A wire network of seven cells at flux 1/6 per square

1 · · ·
1 1 2 3
1 1 1 4
5 · 6 7

Equal digits mark the unit squares of one cell, and thin wires follow the cells' outlines. With f = 1/6 flux quanta per square, bound the lowest eigenvalue λ of (−i d/ds − a)², where a is the vector potential along a wire and junctions are Kirchhoff. In a superconductor, λ sets the Little–Parks shift of Tc.

Bounds are rounded outwards (lower ones down, upper ones up). Percentages come from the printed bounds.

From the picture's lower left corner, the junctions are at A(2, 3), B(3, 3), C(3, 2), D(4, 2), E(0, 1), F(1, 1), G(2, 1), H(3, 1), I(4, 1), J(3, 0). A ring of length P whose flux is δ from an integer costs at least (2πδ/P)². Share out each wire's kinetic energy among rings:

cells enclosed | wires | P | flux | level | share | share×level ≥
2 | AB AC BC | 4 | 1/6 | π²/144 | 1/2 | 0.0342
3 | BC BD CD | 4 | 1/6 | π²/144 | 1/2 | 0.0342
5 | EF EF′ | 4 | 1/6 | π²/144 | 1/2 | 0.0342
6 | GH GJ HJ | 4 | 1/6 | π²/144 | 1/2 | 0.0342
4, 7 | CD CH DI HJ IJ | 6 | 1/3 | π²/81 | 1/2 | 0.0609
1, 2, 3, 4 | AB AE BD DI EF FG GH HI | 14 | 3/2 | π²/196 | 1/2 | 0.0251
1, 5, 6, 7 | AC AE CH EF′ FG GJ HI IJ | 18 | 3/2 | π²/324 | 1/2 | 0.0152

No wire's shares may exceed 1 in all, and each wire collects share×level from every ring through it. The phase θ is for later.

wire | cells beside it | ℓ | θ = 2πf∫x dy | share used | cost per probability
AB | 2 | 1 | 0 | 1 | 0.0342 + 0.0251 = 0.0593
AC | 1, 2 | 2 | −2π/3 | 1 | 0.0342 + 0.0152 = 0.0494
AE | 1 | 6 | π/3 | 1 | 0.0251 + 0.0152 = 0.0403
BC | 2, 3 | 1 | −π | 1 | 0.0342 + 0.0342 = 0.0684
BD | 3 | 2 | −4π/3 | 1 | 0.0342 + 0.0251 = 0.0593
CD | 3, 4 | 1 | 0 | 1 | 0.0342 + 0.0609 = 0.0951
CH | 1, 4 | 1 | −π | 1 | 0.0609 + 0.0152 = 0.0761
DI | 4 | 1 | −4π/3 | 1 | 0.0609 + 0.0251 = 0.0860
EF | 1, 5 | 1 | 0 | 1 | 0.0342 + 0.0251 = 0.0593
EF′ | 5 | 3 | π/3 | 1 | 0.0342 + 0.0152 = 0.0494
FG | 1 | 1 | 0 | 1 | 0.0251 + 0.0152 = 0.0403
GH | 1, 6 | 1 | 0 | 1 | 0.0342 + 0.0251 = 0.0593
GJ | 6 | 2 | −2π/3 | 1 | 0.0342 + 0.0152 = 0.0494
HI | 4, 7 | 1 | 0 | 1 | 0.0251 + 0.0152 = 0.0403
HJ | 6, 7 | 1 | −π | 1 | 0.0342 + 0.0609 = 0.0951
IJ | 7 | 2 | −4π/3 | 1 | 0.0609 + 0.0152 = 0.0761

The cheapest wire bounds the whole, so λ ≥ 0.0403, set by AE, FG and HI. From above, London's trial state has constant modulus. If its phase winds (1, 0, 0, 0, 0, 0, 0) times around the cells, its loop currents 2πj obey Kirchhoff's equations, with lengths as resistances and winding − flux as the source:

12j₁ − 2j₂ − j₄ − j₅ − j₆ = 1 − 1
−2j₁ + 4j₂ − j₃ = −1/6
−j₂ + 4j₃ − j₄ = −1/6
−j₁ − j₃ + 4j₄ − j₇ = −1/6
−j₁ + 4j₅ = −1/6
−j₁ + 4j₆ − j₇ = −1/6
−j₄ − j₆ + 4j₇ = −1/6

Thus j ≈ (−0.03044, −0.07784, −0.08379, −0.09067, −0.04928, −0.06972, −0.08176), and Σj×(right side) ≈ 0.07551. Times 4π², over the total length 27, this gives λ ≤ 0.1105. The windings (2, 0, 0, 0, 0, 0, 0) give the next-lowest value, 0.1676.

Solving on each wire gives an exact count. The levels below k² number Σ⌊kℓ/π⌋ plus the negative pivots of the Hermitian matrix with diagonal Σ cot kℓ and off-diagonals −Σexp(iθ)/sin kℓ.

Here every kℓ is below π, so only the pivots count.

k | pivots, A to J | count
0.2819 | 4.91, 5.86, 7.86, 5.66, 3.76, 2.61, 3.53, 6.08, 3.63, 0.011 | 0
0.282 | 4.91, 5.85, 7.86, 5.66, 3.76, 2.60, 3.52, 6.07, 3.62, −0.012 | 1

The count gives 0.079467 ≤ λ ≤ 0.079524. The rings reach 51% of that upper bound, and London's exceeds it by 39%.

The three methods at this and other fields:

flux f | rings' bound, best shares | λ | London's bound | windings
1/20 | 0.0180 | 0.0291 to 0.0292 | 0.0312 | (0, 0, 0, 0, 0, 0, 0)
1/10 | 0.0207 | 0.0396 to 0.0397 | 0.0418 | (1, 0, 0, 0, 0, 0, 0)
1/6 | 0.0431 | 0.079467 to 0.079524 | 0.111 | (1, 0, 0, 0, 0, 0, 0)
1/5 | 0.0376 | 0.100 to 0.101 | 0.168 | (2, 0, 0, 0, 0, 0, 0)
3/10 | 0.0312 | 0.123 to 0.124 | 0.314 | (2, 0, 0, 1, 0, 0, 0)
2/5 | 0.0414 | 0.143 to 0.144 | 0.388 | (3, 0, 1, 0, 0, 0, 1)
1/2 | 0.0640 | 0.147 to 0.148 | 0.434 | (3, 0, 1, 0, 1, 0, 1)